Two-electron density-matrix bounds for HCS⁺, (8e, 8o)

The model geometry is linear, with these bond lengths in Å: C–S 1.48; C–H 1.10. H is the Coulomb Hamiltonian of 8 electrons in the 8 natural orbitals of a ¹A₁ CASSCF/cc-pVDZ solution, with 7 inner orbitals (5 a₁, 1 b₁, 1 b₂) kept full. This finite model is defined by its integrals in double precision, and its lower bounds say nothing about the continuum.

Orbitals (C2v labels; main atomic weights):
1 (a₁): σ(C–H); H 1s 36%, C 2p 34%
2 (a₁): σ(C–S); S 3p 52%, C 2s 24%
3 (b₁), 4 (b₂): π(C–S); S 3p 59%, C 2p 40%
5 (b₁), 6 (b₂): π*(C–S); C 2p 59%, S 3p 39%
7 (a₁): σ*(C–S, C–H); C 2s 40%, S 3p 29%
8 (a₁): σ*(C–S, C–H); H 1s 44%, C 2p 34%

The determinant Φ with occupations |22220000⟩ lies at −435.6293 hartree. E is H's lowest singlet eigenvalue, in millihartree (mEh) from there, and −E will be called the correlation energy. How closely does each positivity condition bound E, and what does it forbid?

Energy bounds are rounded outwards (lower ones down, upper ones up). The gaps and percentages that follow come from the printed numbers, and are rounded down where marked ≥.

⟨H⟩ is linear in the one- and two-electron density matrices (the moments), so its minimum under conditions that every state obeys is a lower bound, here certified in interval arithmetic. The minimizing moments are called the optimum. With annihilators a, occupations n = a†a and their total N, ⟨B†B⟩ ≥ 0 for any linear combination B of monomials aa (D), a†a† (Q) or a†a (G). For aaa (T1) or a†aa (T2), the three-electron terms cancel in ⟨B†B + BB†⟩ ≥ 0. The moments are spin-invariant, and obey the sum rules ⟨X(N − 8)⟩ = ⟨XS_z⟩ = 0 for X = 1 or a†a. So the 8 electrons form 10 singlet and 18 triplet pairs, as do the 8 holes. The 352 distinct moments fill blocks of these sizes.
operators | A₁ | A₂ | B₁ | B₂
D, Q, spin 0 | 16 | 4 | 8 | 8
D, Q, spin 1 | 8 | 4 | 8 | 8
G, spin 0 | 24 | 8 | 16 | 16
G, spin 1 | 24 | 8 | 16 | 16
T1, spin 1/2 | 52 | 32 | 42 | 42
T1, spin 3/2 | 12 | 16 | 14 | 14
T2, spin 1/2 | 160 | 96 | 128 | 128
T2, spin 3/2 | 64 | 48 | 56 | 56

H couples Φ by V = 200 mEh to a function with occupations |22111100⟩ that lies Δ = 915 above it, so those two alone reach about Δ/2 − √(V² + Δ²/4) = −42. Full CI (492 ¹A₁ functions) gives a state Ψ with the leading weights |22220000⟩ 0.908, |22111100⟩ 0.021, |22022000⟩ 0.017, |22200200⟩ 0.017, |21121010⟩ 0.0060, |21210110⟩ 0.0060 and occupations 1.977, 1.974, 1.928, 1.928, 0.074, 0.074, 0.027, 0.018. Ψ proves E ≤ −133.653 and is numerically exact, so a lower bound's gap to that is its own slack. Among cheaper upper bounds, CISD (51 functions) gives −121.5, CISDT (159 functions) gives −123.5 and CISDTQ (333 functions) gives −132.98.

In the ladder, Pauli caps each spin orbital at one electron. An eigenvalue is the least value of a condition's mean square over B with coefficients of norm 1, and the last column has those below −10⁻⁵ of the next two conditions, at each optimum.
conditions | E ≥ | gap | gap over −E | seconds | eigenvalues
D | −3908 | 3774.347 | 2824% | 0.1 | Q −2.9, G −12
D+Pauli | −2441 | 2307.347 | 1726% | 0.1 | Q −1.0, G −5.9
DQ | −865 | 731.347 | 547% | 0.2 | G −1.9, T1 −0.34
DG | −158.3 | 24.647 | 18% | 0.2 | Q −0.056, T1 −0.054
DQG | −151.34 | 17.687 | 13% | 0.2 | T1 −0.010, T2 −0.014
DQG+T1 | −139.76 | 6.107 | 4.6% | 0.5 | T2 −0.0027
DQG+T2 | −134.674 | 1.021 | 0.76% | 2.2 | T1 −0.00001
DQG+T1+T2 | −134.674 | 1.021 | 0.76% | 2.5 | –

D alone lets orbital 1 [σ(C–H)] hold 3.92 electrons, and Pauli closes 39% of the D gap.

The D+Pauli optimum violates Q, for example on orbital 1 [σ(C–H)]. For B = a†₁↑a†₁↓, B†B = (1−n₁↑)(1−n₁↓) = 1 − n₁↑ − n₁↓ + n₁↑n₁↓ has the mean 0.008 in Ψ, but −0.918 in that optimum. In all, Q closes 68% of the D+Pauli gap. Imposing this inequality alone gives E ≥ −2132, or 20% of the gain from Q.

The DQ optimum violates G, for example on orbitals 1 [σ(C–H)] and 2 [σ(C–S)]. For B = a†₁↑a₂↓, B†B = (1−n₁↑)n₂↓ = n₂↓ − n₁↑n₂↓ has the mean 0.010 in Ψ, but −0.155 in that optimum. In all, G closes 98% of the DQ gap. Imposing this inequality alone gives E ≥ −863, or 0.3% of the gain from G. All of G on these 2 orbitals gives E ≥ −856, or 1.3% of that gain.

The DG optimum violates Q, for example on orbitals 3 [π(C–S)] and 5 [π*(C–S)]. Take B₁ = a†₅↑a†₅↓ and B₂ = a†₃↑a†₃↓.
rounded mean of | Ψ | DG
B₁†B₁ = (1−n₅↑)(1−n₅↓) = 1 − n₅↑ − n₅↓ + n₅↑n₅↓ | 0.947 | 0.947
B₂†B₂ = (1−n₃↑)(1−n₃↓) = 1 − n₃↑ − n₃↓ + n₃↑n₃↓ | 0.021 | 0.019
B₁†B₂ = a₅↓a₅↑a†₃↑a†₃↓ = a†₃↑a†₃↓a₅↓a₅↑ | −0.134 | −0.154
In the last column the cross term's size exceeds the Cauchy–Schwarz limit √(0.947×0.019) = 0.134. For B = B₁ + 5B₂, ⟨B†B⟩ = 0.947 + 25×0.019 − 10×0.154 = −0.118, against 0.132 in Ψ. In all, Q closes 28% of the DG gap. Imposing this 2×2 block alone gains next to nothing. All of Q on these 2 orbitals gains next to nothing.

The DQG optimum violates T1, for example on orbitals 1 [σ(C–H)], 2 [σ(C–S)] and 7, 8 [σ*(C–S, C–H)]. Take B₁ = a₈↑a₇↑a₂↑ and B₂ = a₈↑a₇↑a₁↑ (braces are anticommutators).
rounded mean of | Ψ | DQG
{B₁†, B₁} = n₂↑n₇↑n₈↑ + (1−n₂↑)(1−n₇↑)(1−n₈↑) = 1 − n₂↑ − n₇↑ − n₈↑ + n₂↑n₇↑ + n₂↑n₈↑ + n₇↑n₈↑ | 0.0023 | 0.0020
{B₂†, B₂} = n₁↑n₇↑n₈↑ + (1−n₁↑)(1−n₇↑)(1−n₈↑) | 0.0020 | 0.0019
{B₁†, B₂} = [n₇↑n₈↑ − (1−n₇↑)(1−n₈↑)]a†₂↑a₁↑ = −(1 − n₇↑ − n₈↑)a†₂↑a₁↑ | 0.0018 | 0.0049
In the last column the cross term's size exceeds the Cauchy–Schwarz limit √(0.0020×0.0019) = 0.0019. For B = B₁ − B₂, ⟨B†B + BB†⟩ = 0.0020 + 0.0019 − 2×0.0049 = −0.0059, against 0.0007 in Ψ. In all, T1 closes 65% of the DQG gap. Imposing this 2×2 block alone gives E ≥ −150.69, or 5.6% of the gain from T1. All of T1 on these 4 orbitals gives E ≥ −149.50, or 16% of that gain.

The DQG optimum violates T2, for example on orbitals 4 [π(C–S)] and 5, 6 [π*(C–S)]. Take B₁ = a†₅↓a₆↑a₄↓ and B₂ = a†₅↑a₆↑a₄↑.
rounded mean of | Ψ | DQG
{B₁†, B₁} = n₄↓(1−n₅↓)n₆↑ + (1−n₄↓)n₅↓(1−n₆↑) = n₅↓ − n₄↓n₅↓ + n₄↓n₆↑ − n₅↓n₆↑ | 0.0107 | 0.0043
{B₂†, B₂} = n₄↑(1−n₅↑)n₆↑ + (1−n₄↑)n₅↑(1−n₆↑) | 0.0051 | 0.0024
{B₁†, B₂} = −[n₆↑ + (1−n₆↑)]a†₄↓a†₅↑a₅↓a₄↑ = −a†₄↓a†₅↑a₅↓a₄↑ | −0.0034 | −0.0063
In the last column the cross term's size exceeds the Cauchy–Schwarz limit √(0.0043×0.0024) = 0.0032. For B = B₁ + B₂, ⟨B†B + BB†⟩ = 0.0043 + 0.0024 − 2×0.0063 = −0.0059, against 0.0090 in Ψ. In all, T2 closes 94% of the DQG gap. Imposing this 2×2 block alone gives E ≥ −151.26, or 0.5% of the gain from T2. All of T2 on these 3 orbitals gives E ≥ −151.25, or 0.5% of that gain.

T2 closes 83% of the DQG+T1 gap. Its eigenvalue −0.0027 at that optimum belongs to B = 0.49 n₆↑a₄↑ − 0.34 a†₅↑a₆↑a₃↑ + 0.26 a†₆↓a₆↑a₄↓ + 0.23 n₆↓a₄↑ + 0.21 n₁↑a₄↑ + …

The optima's moments, here and above, are uncertified. In this selection, n with no arrow counts both spins, and S is an orbital's spin.
rounded mean of | Ψ | DQG+T1+T2 | DQG+T1 | DQG | DQ
n₁ | 1.977 | 1.977 | 1.974 | 1.971 | 1.720
n₂ | 1.974 | 1.974 | 1.972 | 1.968 | 1.673
n₃, n₄ | 1.928 | 1.925 | 1.920 | 1.916 | 1.666
n₅, n₆ | 0.074 | 0.077 | 0.082 | 0.086 | 0.334
n₇ | 0.027 | 0.027 | 0.030 | 0.033 | 0.318
n₈ | 0.018 | 0.018 | 0.018 | 0.023 | 0.290
a†₅↑a†₅↓a₃↓a₃↑ | −0.134 | −0.136 | −0.140 | −0.140 | −0.413
a†₈↑a†₈↓a₁↓a₁↑ | −0.056 | −0.056 | −0.057 | −0.063 | −0.114
a†₇↑a†₇↓a₂↓a₂↑ | −0.040 | −0.040 | −0.042 | −0.027 | −0.186
S₃·S₅ | −0.017 | −0.016 | −0.019 | −0.017 | −0.014
S₃·S₄ | −0.009 | −0.010 | −0.011 | −0.017 | 0.060

So −134.674 ≤ E ≤ −133.653. CISD provably holds at least 121.5/151.34 ≥ 80.2% of the correlation energy by DQG, and 121.5/134.674 ≥ 90.2% by DQG+T1+T2.